Replacing an exponential by a rational function for an exponential well in four dimensions

(a) A particle in four dimensions has H = −∇² + V with V = −12e^(−r) (ħ²/2m = 1). E₀ is its lowest energy. Enclose E₀ using only rational arithmetic for the lower bound.
(b) As in (a), with V = −40e^(−r).

Bounds are rounded outwards (lower ones down, upper ones up). Gaps and percentages come from the rounded numbers as printed.

(a) The ground state has no node, so work among radial states. Here ∇²ψ = ψ″ + 3ψ′/r, with weight r³.

For real W(r), integrating ‖ψ′ + Wψ‖² by parts gives H = A†A + U, with A = d/dr + W and U = V + div W − W², where div W = W′ + 3W/r (it is enough to treat ψ that vanish near r = 0). As A†A ≥ 0, E₀ ≥ inf U, and a number lies under U if the difference can be written with no negative term. Cutting the series of e^r makes the well deeper, so V may be replaced by a rational function under it.

With V ≥ −12/(1 + r) and W = (3r + 1)/(2(r + 1)),
  div W − W² = −3(3r² − 7r − 2)/(4r(r + 1))
  r(r + 1)(U + 15/4) = 3r²/2 − 3r + 3/2 = (3/2)(r − 1)² ≥ 0
so E₀ ≥ −15/4 = −3.75.

With V ≥ −12/(1 + r + r²/2) and W = 6r/(r² + 2r + 2),
  div W − W² = −12(2r² − 3r − 4)/(r² + 2r + 2)²
  (r² + 2r + 2)²(U + 5/2) = 5r⁴/2 + 10r³ − 28r² + 8r + 10 = r(r − 4/3)²(5r/2 + 50/3) + 12(r − 73/81)² + 554/2187 ≥ 0
so E₀ ≥ −5/2 = −2.5.

With V ≥ −12/(1 + r + r²/2 + r³/6) and W = 3/2,
  div W − W² = −9(r − 2)/(4r)
  r(r³ + 3r² + 6r + 6)(U + 34/15) = r⁴/60 + 91r³/20 + 68r²/5 − 449r/10 + 27 = (r − 1)²(r²/60 + 55r/12 + 27/4) + 16(r − 9/8)² + r/60 ≥ 0
so E₀ ≥ −34/15 > −2.267.

Upper bound. With the true V, ψ = e^(−ar) has ⟨H⟩ = a² − 12(2a/(2a + 1))⁴, least near a = 1.36. For a = 4/3, E₀ ≤ 16/9 − 12(8/11)⁴ < −1.579.

So −2.267 ≤ E₀ ≤ −1.579, a gap of 36% of the kinetic energy (1.92). Numerically (uncertified) E₀ ≈ −1.6404. On the same scale the lower bounds −3.750, −2.500 and −2.267 miss it by 110%, 45% and 33%, and the upper by 3.2%.

(b) With V ≥ −40/(1 + r) and W = (4r + 1)/(r + 1),
  div W − W² = −(16r³ − 4r² − 17r − 3)/(r(r + 1)²)
  r(r + 1)²(U + 128/7) = 16r³/7 + 4r²/7 − 33r/7 + 3 = (r − 3/4)²(16r/7 + 4) + 3/4 ≥ 0
so E₀ ≥ −128/7 > −18.29.

With V ≥ −40/(1 + r + r²/2) and W = 13r/(r² + 2r + 2),
  div W − W² = −13(11r² − 6r − 8)/(r² + 2r + 2)²
  (r² + 2r + 2)²(U + 89/6) = 89r⁴/6 + 178r³/3 − 313r²/3 + 110r/3 + 10/3 = (r − 3/4)²(89r²/6 + 6560r/81 + 160/27) + 193r³/324 + 829r²/288 ≥ 0
so E₀ ≥ −89/6 > −14.84.

Upper bound. With the true V, ψ = e^(−ar) has ⟨H⟩ = a² − 40(2a/(2a + 1))⁴, least near a = 2.53. For a = 5/2, E₀ ≤ 25/4 − 40(5/6)⁴ = −4225/324 < −13.04.

So −14.84 ≤ E₀ ≤ −13.04, a gap of 28% of the kinetic energy (6.53). Numerically (uncertified) E₀ ≈ −13.476. On the same scale the lower bounds −18.29 and −14.84 miss it by 74% and 21%, and the upper by 6.7%.